The saturation field of a Heisenberg magnet on an infinite decorated chain of four sites per cell

Site i has spin sᵢ and spin vector Sᵢ (ħ = 1). H is the sum of h over all shifts of the site numbers by multiples of 4. When −BΣᵢ Sᵢᶻ is added, the fully polarized state is a ground state exactly when B ≥ B*. Enclose B* for
  (a) h = S₁·S₃ + 2S₁·S₄ + S₁·S₅ + S₂·S₃ + 2S₂·S₆ + S₂·S₇ + S₄·S₅, with all spins 1/2
  (b) h = 2S₁·S₃ + S₁·S₄ + 4S₁·S₅ + S₂·S₃ + S₂·S₆ + S₂·S₇ + 4S₄·S₅, with all spins 1/2
  (c) h = 3S₁·S₃ + S₁·S₄ + 3S₁·S₅ + 2S₂·S₃ + 2S₂·S₆ + S₂·S₇ + 2S₄·S₅, with all spins 1/2
  (d) h = S₁·S₃ + 2S₁·S₄ + 2S₁·S₅ + S₂·S₃ + S₂·S₆ + S₂·S₇ + 2S₄·S₅, with all spins 1/2

Bounds are rounded outwards (lower ones down, upper ones up). Percentages come from the rounded numbers as printed.

(a) Put nᵢ = sᵢ − Sᵢᶻ ≥ 0 and let J be the couplings. Counted from the polarized state, the energy is Σ Jnᵢnⱼ + Σ (B − Σⱼ Jsⱼ)nᵢ plus the transverse exchange. With |A|² = A†A, that exchange is the cross part of W/2, where
  W = |S₁⁺ + S₃⁺|² + |S₁⁺ + S₄⁺|² + |S₂⁺ + S₆⁺|² + |S₁⁺ + S₄⁺ + S₅⁺|² + |S₂⁺ + S₆⁺ + S₇⁺|² + translates.
The rest of W is Σ κᵢSᵢ⁻Sᵢ⁺, and Sᵢ⁻Sᵢ⁺ = nᵢ(2sᵢ + 1 − nᵢ) ≤ 2sᵢnᵢ. Both W and Σ Jnᵢnⱼ are nonnegative and can be dropped. So no number of flips lowers the energy once B ≥ Σⱼ Jsⱼ + κᵢsᵢ at every site:
site | Σⱼ Jsⱼ | κᵢ | field
1 | 3 | 1 + 1 + 1 + 1 = 4 | 5
2 | 3 | 1 + 1 + 1 + 1 = 4 | 5
3 | 3/2 | 1 + 1 = 2 | 5/2
4 | 3/2 | 1 + 1 = 2 | 5/2
So B* ≤ 5.

One magnon, made by Σ uᵢSᵢ⁻, lowers the energy if B < Σ Jsᵢsⱼ(uᵢ − uⱼ)²/Σ sᵢuᵢ². With u = (0, 1, 0, 0), changing sign from cell to cell,
  B* ≥ [(1/2)·1² + (1/2)·2²]/[(1/2)·1²] = 5. The bounds meet, so B* = 5.

(b) Now
  W = (1/2)|S₁⁺ + 4S₃⁺|² + 3|S₁⁺ + S₅⁺|² + (3/4)|4S₄⁺ + S₅⁺|² + |S₁⁺ + S₄⁺ + S₅⁺|² + |S₂⁺ + S₆⁺ + S₇⁺|² + translates.
It is enough that B reach these fields:
site | Σⱼ Jsⱼ | κᵢ | field
1 | 15/2 | 1/2 + 3 + 3 + 3/4 + 1 + 1 = 37/4 | 97/8
2 | 2 | 1 + 1 = 2 | 3
3 | 2 | 8 + 1 = 9 | 13/2
4 | 5/2 | 12 + 1 = 13 | 9
So B* ≤ 97/8.

With u = (7, 0, −1, 1), changing sign from cell to cell,
  B* ≥ [(3/2)·8² + (1/4)·6² + 14² + (1/2)·1²]/[(1/2)·7² + 1²] = 201/17 ≥ 11.8235.

Hence 11.8235 ≤ B* ≤ 12.125, a gap of 2.6% of the lower bound.

(c) Now
  W = (3/4)|S₁⁺ + 4S₃⁺|² + 2|S₁⁺ + S₅⁺|² + (1/2)|2S₂⁺ + S₃⁺|² + (1/4)|4S₄⁺ + S₅⁺|² + |S₁⁺ + S₄⁺ + S₅⁺|² + (1/2)|2S₂⁺ + 2S₆⁺ + S₇⁺|² + translates.
It is enough that B reach these fields:
site | Σⱼ Jsⱼ | κᵢ | field
1 | 6 | 3/4 + 2 + 2 + 1/4 + 1 + 1 = 7 | 19/2
2 | 7/2 | 2 + 2 + 2 = 6 | 13/2
3 | 3 | 12 + 1/2 + 1/2 = 13 | 19/2
4 | 3/2 | 4 + 1 = 5 | 4
So B* ≤ 19/2.

With u = (4, 0, −1, 0), changing sign from cell to cell,
  B* ≥ [(3/4)·5² + (3/4)·4² + (3/4)·8² + (3/4)·1²]/[(1/2)·4² + (1/2)·1²] = 159/17 ≥ 9.3529.

Hence 9.3529 ≤ B* ≤ 9.5, a gap of 1.6% of the lower bound.

(d) Now
  W = (1/4)|S₁⁺ + 4S₃⁺|² + 2|S₁⁺ + S₄⁺ + S₅⁺|² + |S₂⁺ + S₆⁺ + S₇⁺|² + translates.
It is enough that B reach these fields:
site | Σⱼ Jsⱼ | κᵢ | field
1 | 9/2 | 1/4 + 2 + 2 = 17/4 | 53/8
2 | 2 | 1 + 1 = 2 | 3
3 | 3/2 | 4 + 1 = 5 | 4
4 | 2 | 2 | 3
So B* ≤ 53/8.

With u = (7, 0, −1, 0), changing sign from cell to cell,
  B* ≥ [(1/4)·8² + 7² + (1/2)·14² + (1/2)·1²]/[(1/2)·7² + (1/2)·1²] = 6.54.

Hence 6.54 ≤ B* ≤ 6.625, a gap of 1.3% of the lower bound.